Lower bounds from spin-reflection positivity for a C₁₄H₁₄ hydrocarbon with one hexagon in the Pariser–Parr–Pople model

The molecule is C₁₄H₁₄, with the SMILES C=CC=CC(=C)C1=CC=CC(=C)C1=C. Its 14 carbons, numbered in that order, have one π orbital each, and the 14 bonds are 1–2–3–4–5–6, 7–8–9–10–11–12, 13–14, 5–7, 7–13 and 11–13. The Hamiltonian is H = −t Σ hᵢⱼ + U Σ nᵢ↑nᵢ↓ + Σ Vᵢⱼ(nᵢ − 1)(nⱼ − 1), where hᵢⱼ = Σσ (c†ᵢσ cⱼσ + h.c.) hops along a bond. Here t = 2.4 eV and U = 11.13 eV. The geometry is idealized as flat, with bonds of 1.4 Å, regular rings, radial bonds from the rings and 120° angles in the chains; 1–2–3–4, 2–3–4–5, 3–4–5–7 and 4–5–7–13 are trans. The last sum has each pair of atoms once. At r Å apart, Vᵢⱼ is the Mataga–Nishimoto form U/(1 + Ur/14.4) rounded to 0.01 eV, which at the shortest distances gives 5.35 eV at 1.40 Å, 3.87 eV at 2.425 Å and 3.52 eV at 2.80 Å.

E(M) is the lowest energy of this finite lattice model with 14 π electrons and Sᶻ = M, that is, with total spin at least M. We certify these energies and the spin gap.

Bounds are rounded outwards (lower ones down, upper ones up), unless marked ≈. Differences and percentages come from the printed numbers, and errors marked < are rounded up.

Atoms 1, 3, 5, 8, 10, 12 and 13 form one sublattice, against seven in the other, and we start from half the difference, M = 0. Exchange particles and holes for the down spins, with a sign on one sublattice. A state becomes a 3432×3432 matrix W, indexed by the occupations a of seven up electrons and b of seven down holes. H acts as L(W) = TW + WT + D∘W, where T is the spinless hopping, ∘ multiplies entries, and D(a, b) = ½Σᵢⱼ Vᵢⱼ(aᵢ − bᵢ)(aⱼ − bⱼ) with Vᵢᵢ = 11.13 eV. Moving one electron from atom 1 to 2 costs D = 11.13 − 5.35 = 5.78 eV. The matrix V has no eigenvalue below 4.45 eV, so the cross term −a·Vb is minus a Gram matrix.

Replacing a Hermitian W by |W| can't raise that term and changes no other, so some lowest state has W₀ ⪰ 0 (Lieb). If W ≻ 0 and L(W) ⪰ eW, then E(0) tr(W₀W) = tr(W₀L(W)) ≥ e tr(W₀W). This matrix form of Barta's bound needs only 3432×3432 factorizations for 11,778,624 amplitudes. The Hückel levels are ±5.600, ±4.456, ±3.533, ±3.084, ±2.400, ±1.133 and ±0.620 eV. W = 1 has L(W) = 2T, so the lowest seven give e ≈ 2×(−20.826) = −41.652 eV. The best determinant found gives −22.27111 eV and a converged Lanczos vector −25.10379 eV. Errors below are measured from the latter, as shares of the correlation energy between the two, 2.83268 eV.

The matrix exp(−βT) is a projected spin-density-wave state, and multiplying its entries by exp(−gD), a Jastrow factor, keeps it positive (β and g are in 1/eV). With tr W² = 1 and δ = 10⁻⁷ added to the diagonal, the largest e and the Rayleigh quotient bracket E(0) (a dash is below −100):

β | g = 0 | g = 0.05 | g = 0.07
0.3 | [−85, −22.6] | [−27.8, −21.8] | [−28.6, −21.0]
0.5 | [–, −22.6] | [−33.4, −24.10] | [−26.5, −23.9]
1.5 | [–, −20.6] | [−85, −23.8] | [−69, −24.40]

The best lower bound here, at β = 0.5 and g = 0.07, errs by 49%, and the best upper bound, at β = 1.5 and g = 0.07, by 25%. The latter state's own lower bound is worse than that of W = 1. Lanczos vectors grown from W = 1 needn't be positive, so δ is tuned for their lower bounds.

steps | least eigenvalue of W | δ | E(0) ≥ | error | E(0) ≤ | error
8 | −0.01 | 0.03 | −28.36 | 115% | −24.010 | 39%
16 | −0.003 | 0.1 | −34.32 | 325% | −25.076 | 0.98%
32 | −10⁻⁵ | 3×10⁻⁴ | −27.51 | 85% | −25.10379 | <0.0004%

After 113 Lanczos steps, W's eigenvalues begin 0.741, 0.355, 0.266, 0.195 and 0.165, and 180 of the 3432 are below 10⁻⁷. With δ = 10⁻¹⁰ it proves −25.10381 ≤ E(0) ≤ −25.10379 eV, in 370 s. Other sectors go the same way.

M | size of W | free electrons | E(M) ≥ | E(M) ≤ | E(M) − E(M − 1)
0 | 3432 | −41.652 | −25.1039 | −25.1037 | –
1 | 3003 | −40.412 | −24.3642 | −24.3641 | [0.7395, 0.7398]
2 | 2002 | −38.146 | −23.0445 | −23.0444 | [1.3196, 1.3198]
3 | 1001 | −33.346 | −20.0899 | −20.0898 | [2.9545, 2.9547]
4 | 364 | −27.178 | −16.2539 | −16.2538 | [3.8359, 3.8361]
5 | 91 | −20.112 | −11.8759 | −11.8757 | [4.3779, 4.3782]
6 | 14 | −11.200 | −6.5561 | −6.5560 | [5.3196, 5.3199]
7 | 1 | 0.000 | 0.0000 | 0.0000 | [6.5560, 6.5561]

So the ground state is a singlet, and the lowest state of higher spin is 0.7395 to 0.7398 eV above it, against 1.240 eV for free electrons.